Quantum Max Cut on a centred wheel with 8 spokes

On 9 qubits, hᵢⱼ = (1 − SWAPᵢⱼ)/2 projects on a singlet. Bound the top eigenvalue λ of Σ hᵢⱼ over the 16 edges 1–2, 1–8, 1–9, 2–3, 2–9, 3–4, 3–9, 4–5, 4–9, 5–6, 5–9, 6–7, 6–9, 7–8, 7–9, 8–9.

Bounds are rounded outwards (lower ones down, upper ones up). Percentages come from the printed bounds, and the share of λ that the matching achieves is rounded down.

Any state's score bounds λ from below. A maximum cut, {1,3,5,7,9} | {2,4,6,8}, misses 1–9, 3–9, 5–9, 7–9, and scores 12/2 as a product state. Singlets on the matching 1–9, 2–3, 4–5, 6–7 leave 1/4 on the other edges, and score 4 + 12/4 = 7.

From above, a star of d edges has Σh ≤ (d+1)/2, so the positive parts of 2⟨h⟩ − 1 form a fractional matching. Its dual, yᵢ + yⱼ ≥ 1 with y = 1/2 on every vertex, gives λ ≤ (16 + 4.5)/2 = 10.25.

Squares of Hermitian operators are nonnegative, and expand by h² = h and {hᵢⱼ, hᵢₖ} = (hᵢⱼ + hᵢₖ − hⱼₖ)/2. Images are under the 16 symmetries generated by (2 8)(3 7)(4 6) and (1 2 3 4 5 6 7 8).
  (7 − 4(h₁₂ + h₁₈ + h₁₉))² = 49 − 24(h₁₂ + h₁₈ + h₁₉) − 8(h₂₈ + h₂₉ + h₈₉), weight 3, 8 images
  (3 − 2(h₁₂ + h₁₉ + h₂₉))² = 9 − 6(h₁₂ + h₁₉ + h₂₉), weight 4, 8 images
The weighted sum is ≥ 0, with constant 8×3×49 + 8×4×9 = 1464. Dropping non-edges, each coefficient of −h should reach 168:
  8 edges like 1–2: 2×3×24 + 4×6 = 168
  8 edges like 1–9: 3×24 + 2×3×8 + 2×4×6 = 168
So λ ≤ 1464/168 < 8.7143.

Diagonalization certifies 8.12841 ≤ λ ≤ 8.12842. Measured from the lower end, the stars are 26% off and these squares 7.2%. At level k of a hierarchy, a semidefinite program finds the best sum of squares of degree-k polynomials in Paulis or swaps:
  Pauli level 1 (5 moments): λ ≤ 10.7501, 32% off
  swap level 1 (39 moments): λ ≤ 8.3124, 2.3% off
  Pauli level 2 (39 moments): λ ≤ 8.2098, 1.0% off
  swap level 1 plus products of two edges (109 moments, 0.1 s): λ ≤ 8.12842, <0.001% off

Uncertified ⟨h⟩ at swap level 1 (in brackets, the top eigenstate), for one edge of each symmetry class: 0.67 (0.64) on 1–2, 0.36 (0.38) on 1–9. The relaxation puts 12.148 on the 36 pairs within {1…9}, where a total spin ≥ 1/2 allows (9 − 1)(9 + 3)/8 = 12. That constraint alone gives 8.2726, closing 22% of the gap.

Total spin 9/2 scores 0. For each lower total spin S, the top eigenvalue, and its bound from swap level 1 with ⟨hS²⟩ = S(S+1)⟨h⟩ imposed:
  S = 7/2, irrep [8,1], dimension 9 − 1 = 8: 4.5; bound 4.501
  S = 5/2, irrep [7,2], dimension 36 − 9 = 27: 6; bound 6.083
  S = 3/2, irrep [6,3], dimension 84 − 36 = 48: x/2 ≈ 7.302, where x³ − 35x² + 399x − 1477 = 0; bound 7.497
  S = 1/2, irrep [5,4], dimension 126 − 84 = 42: x/2 ≈ 8.128, where x³ − 36x² + 412x − 1480 = 0; bound 8.252
Only S = 1/2 has a bound reaching λ.

By the printed squares alone, the matching achieves 7/8.7143 ≥ 80.3% of λ.